Freezing one spin at a time: a lower bound for a 15-site piece of the square lattice in the attractive Hubbard model

The sites, with one orbital each, lie on a square grid:

 1   2   3
 4   5   6
     7   8   9
    10  11  12  13
            14  15

The 20 nearest-neighbour bonds are 1–2–3, 4–5–6, 7–8–9, 10–11–12–13, 14–15, 1–4, 2–5, 3–6, 5–7, 6–8, 7–10, 8–11, 9–12, 12–14 and 13–15. The Hamiltonian is H = −t Σ hᵢⱼ + Σ εᵢnᵢ + U Σ nᵢ↑nᵢ↓, where hᵢⱼ = Σσ (c†ᵢσ cⱼσ + h.c.) hops along a bond. Here t = 1 and U = −2, so energies are in units of t. The site energy εᵢ is 3 on site 1, and 0 elsewhere.

We bound E₀, the lowest energy of this finite lattice model with 12 electrons, from below using only 15×15 matrices.

Bounds are rounded outwards (lower ones down, upper ones up), unless marked “about”. Gaps and percentages come from the printed numbers.

The one-electron levels are −2.910, −2.330, −1.690, −1.056, −0.650, −0.594, 0 (twice), 0.346, 0.628, 1.021, 1.523, 2.181, 2.820 and 3.711, so 12 free electrons close a shell below a gap of 0.594. Minimizing the one-body part and the interaction separately gives about −30.46. From above, the best determinant found gives −23.866 and a matrix-product state of bond dimension 200 gives E₀ ≤ −24.667, a correlation energy of 0.801.

Every multiplet has a state with six electrons of each spin. Write H = H↑ + H↓, where H↑ has the up spins' one-body terms and half of the interaction. The down electrons don't move in H↑ (a Falicov–Kimball model), so its minimum is found by freezing them on six sites, lowering those by 1, and filling the lowest six levels. H↓ has the same minimum. There are 5,005 patterns, in 3,718 symmetry classes, and all were bounded in interval arithmetic in 0.2 s. These are the lowest eight and the highest two. A bond is cut if just one of its ends holds a frozen electron.

frozen on | equivalent patterns | bonds cut | moving electrons there | energy ≥
{3, 5, 8, 10, 12, 15} | 1 | 18 | 4.14 | −12.7615
{3, 4, 8, 10, 12, 15} | 1 | 16 | 4.02 | −12.7092
{2, 4, 8, 10, 12, 15} | 1 | 17 | 4.03 | −12.6760
{2, 4, 6, 10, 12, 15} | 1 | 16 | 3.98 | −12.6400
{2, 4, 6, 7, 12, 15} | 1 | 17 | 4.05 | −12.6174
{2, 5, 8, 10, 12, 15} | 1 | 17 | 3.97 | −12.6136
{3, 5, 6, 10, 12, 15} | 1 | 13 | 3.87 | −12.5993
{2, 3, 8, 10, 12, 15} | 1 | 15 | 3.83 | −12.5922
{1, 3, 11, 13, 14, 15} | 1 | 9 | 3.25 | −11.5587
{1, 5, 11, 13, 14, 15} | 1 | 11 | 3.17 | −11.5496

With {3, 5, 8, 10, 12, 15} frozen, the filled levels are −3.448, −2.871, −2.244, −1.662, −1.308 and −1.229, and the next is −0.063. No pattern cuts more than its 18 bonds. Before rounding, the filled levels add up to the table's first energy, so E₀ ≥ 2×(−12.7615) = −25.5230. That closes 85% of the distance from −30.46 to the upper bound and leaves 107% of the correlation energy.

Nothing yet makes the frozen and the moving electrons share one density, as the two spins do at Sᶻ = 0 in any multiplet. Adding Σ wᵢ(nᵢ↑ − nᵢ↓) to H↑ and subtracting it from H↓ leaves H unchanged, and keeps the halves mirror images. A moving electron now pays wᵢ and a frozen one −wᵢ. The table gives mean densities per spin and site for the pattern above, each rounded on its own, and tuned values of w, with w₁ = 0.

equivalent sites | frozen | moving | trial state | w
1 | 0 | 0.02 | 0.04 | 0
2 | 0 | 0.25 | 0.44 | −0.35
3 | 1 | 0.72 | 0.52 | −0.47
4 | 0 | 0.22 | 0.48 | −0.3
5 | 1 | 0.62 | 0.45 | −0.36
6 | 0 | 0.26 | 0.40 | −0.36
7 | 0 | 0.27 | 0.38 | −0.37
8 | 1 | 0.67 | 0.50 | −0.39
9 | 0 | 0.23 | 0.36 | −0.29
10 | 1 | 0.72 | 0.55 | −0.46
11 | 0 | 0.25 | 0.37 | −0.32
12 | 1 | 0.68 | 0.52 | −0.47
13, 14 | 0 | 0.18 | 0.22 | −0.27
15 | 1 | 0.73 | 0.56 | −0.43

lowest patterns now | bonds cut | filled levels' sum ≥ | Σw over the pattern | energy ≥
{3, 5, 8, 10, 12, 15} | 18 | −15.1454 | −2.58 | −12.5654
{2, 6, 7, 9, 11, 13} | 16 | −14.5249 | −1.96 | −12.5649
{2, 4, 6, 7, 11, 13} | 16 | −14.5341 | −1.97 | −12.5641
{2, 4, 6, 9, 11, 13} | 15 | −14.4536 | −1.89 | −12.5636
{2, 4, 6, 9, 10, 13} | 14 | −14.5934 | −2.03 | −12.5634
{4, 6, 7, 9, 11, 13} | 15 | −14.4726 | −1.91 | −12.5626

So E₀ ≥ 2×(−12.5654) = −25.1308, and the gap shrinks by 46%, to 58% of the correlation energy. For other U and electron numbers N the same steps give:

U | N | a lowest pattern at w = 0 | bonds cut | E₀ ≥ | with tuned w | E₀ ≤ (determinant)
−4 | 12 | {3, 5, 8, 10, 12, 15} | 18 | −34.548 | −34.049 | −31.741
0.5 | 12 | {1, 7, 9, 11, 13, 14} | 14 | −17.608 | −17.256 | −17.162
2 | 12 | {1, 4, 9, 11, 13, 14} | 11 | −15.620 | −14.561 | −13.303
4 | 12 | {1, 4, 9, 11, 13, 14} | 11 | −13.956 | −12.505 | −9.852
8 | 12 | {1, 2, 3, 4, 13, 14} | 7 | −12.330 | −10.457 | −6.994
16 | 12 | {1, 2, 4, 13, 14, 15} | 5 | −11.401 | −9.319 | −5.836
−2 | 6 | {5, 8, 12} | 12 | −16.233 | −15.833 | −15.301
−2 | 8 | {5, 8, 10, 12} | 14 | −19.570 | −19.256 | −18.380
−2 | 10 | {3, 5, 8, 10, 12} | 16 | −22.610 | −22.302 | −21.172
−2 | 14 | {2, 4, 6, 7, 9, 11, 15} | 18 | −27.690 | −27.495 | −26.037
−2 | 16 | {2, 4, 6, 7, 9, 11, 13, 14} | 20 | −29.895 | −29.268 | −28.154
−2 | 18 | {2, 4, 6, 7, 9, 11, 13, 14, 15} | 18 | −31.062 | −30.585 | −29.570